Ranking four arrangements of LiH₃⁴⁺ at R = 0.8 bohr

Two electrons (three for doublets and quartets) move in the continuum around fixed charges Z = 3, 1, 1 and 1. In atomic units Ĥ is the sum of h = −∇²/2 − ΣZ/r for each electron and the Coulomb energies among the electrons and among the centres. With R = 0.8, the shapes are:
(a) H(1), Li, H(2) and H(3) lie on a line in that order, with spacing R (C∞v)
(b) Li, H(1), H(2) and H(3) lie on a line in that order, with spacing R (C∞v)
(c) H(1), H(2) and H(3) form an equilateral triangle, at a distance R from Li at its centre (D3h)
(d) Li, H(1), H(2) and H(3) form a regular tetrahedron of edge R (C3v)
How are their lowest singlets, triplets, doublets and quartets ordered?

Bounds are rounded outwards (lower ones down, upper ones up). Widths come from the printed bounds.

Each shape's own Coulomb energy, and certified bounds on its lowest one-electron levels, are:

shape | centres' energy | lower bounds on the levels of h
(a) | 1/0.8 + 2·3/0.8 + 1/1.6 + 3/1.6 + 1/2.4 ≈ 11.667 | 1σ −7.611, 2σ −4.239, 1π −3.160
(b) | 2·1/0.8 + 3/0.8 + 1/1.6 + 3/1.6 + 3/2.4 = 10 | 1σ −6.880, 2σ −4.296, 1π −2.900
(c) | 3·3/0.8 + 3·1/1.386 ≈ 13.415 | 1a₁′ −8.194, 1e′ −3.995, 1a₂″ −3.405
(d) | 3·1/0.8 + 3·3/0.8 = 15 | 1a₁ −8.417, 2a₁ −4.614, 1e −3.867

The electrons' repulsion is positive, so filling those levels gives a lower bound, called bare. Bazley's bound restores part of the repulsion, by the Cauchy–Schwarz inequality 1/r₁₂ ≥ (Q r₁₂ Q)⁻¹ on a set Q of orbital pairs. Correlated Gaussians give the upper bound. If that lies below Bazley's bound ρ on the next level of the same symmetry (or a later one, if several are treated together), their residual, weighted by the inverse kinetic energy, gives a third lower bound (Temple and Lehmann). The lowest singlet has no node and so is totally symmetric, while for other spins the lower bounds are taken over every symmetry and Gaussians are tried in the likeliest. The leading configurations' weights are uncertified. Energies below include the centres' own, unrounded. Each enclosure's width is divided by the difference between the table's highest and lowest upper bounds, and braces group overlapping enclosures.

singlet | lowest found | bare | Bazley | best enclosure | width
(a) | ¹Σ⁺ (1σ)² 97% | −3.556 | −1.916 | [−1.7781156, −1.7780886] | 0.0013%
(b) | ¹Σ⁺ (1σ)² 96% | −3.760 | −2.197 | [−2.0714005, −2.0713744] | 0.0013%
(c) | ¹A₁′ (1a₁′)² 98% | −2.973 | −1.255 | [−1.1511529, −1.1511363] | 0.00083%
(d) | ¹A₁ (1a₁)² 98% | −1.834 | −0.165 | [−0.0674506, −0.0674074] | 0.0022%

So (b) < (a) < (c) < (d), with (b) the lowest of these by at least 0.2932588. Of 6 comparisons with the upper bounds, the bare bounds settle 1, Bazley's 6 and the best 6. Without the centres' energy the order is (d) < (c) < (a) < (b).

triplet | lowest found | bare | Bazley | best enclosure | width
(a) | ³Σ⁺ 1σ 2σ 98% | −0.184 | 0.644 | [0.665933, 0.666297] | 0.011%
(b) | ³Σ⁺ 1σ 2σ 98% | −1.176 | −0.468 | [−0.458291, −0.458181] | 0.0032%
(c) | ³E′ 1a₁′ 1e′ 98% | 1.226 | 2.144 | [2.156683, 2.156918] | 0.0069%
(d) | ³A₁ 1a₁ 2a₁ 99% | 1.969 | 2.932 | [2.945502, 2.945804] | 0.0089%

So (b) < (a) < (c) < (d), with (b) the lowest of these by at least 1.124114. Of 6 comparisons with the upper bounds, the bare bounds settle 5, Bazley's 6 and the best 6. Without the centres' energy the order is (d) < (c) < (a) < (b).

doublet | lowest found | bare | Bazley | best enclosure | width
(a) | ²Σ⁺ | −7.795 | −4.485 | [−4.3362, −4.3050] | 1.9%
(b) | ²Σ⁺ | −8.056 | −5.055 | [−4.9091, −4.8977] | 0.71%
(c) | ²E′ | −6.968 | −3.414 | [−3.3807, −3.2812] | 6.2%

No doublet was sought for (d). For the others (b) < (a) < (c), with (b) the lowest of these by at least 0.5615. Of 3 comparisons with the upper bounds, the bare bounds settle 0, Bazley's 3 and the best 3. Without the centres' energy the order is (c) < (a) < (b).

quartet | lowest found | bare | Bazley | best enclosure | width
(a) | ⁴Σ⁺ | −3.344 | −1.259 | [−1.2446, −1.2158] | 1.6%
(b) | ⁴Σ⁺ | −4.076 | −2.073 | [−2.073, −2.034] | 2.1%
(c) | ⁴A₂′ | −2.769 | −0.249 | [−0.2435, −0.2181] | 1.4%

No quartet was sought for (d). For the others (b) < (a) < (c), with (b) the lowest of these by at least 0.7894. Of 3 comparisons with the upper bounds, the bare bounds settle 0, Bazley's 3 and the best 3. Without the centres' energy the order is (c) < (a) < (b).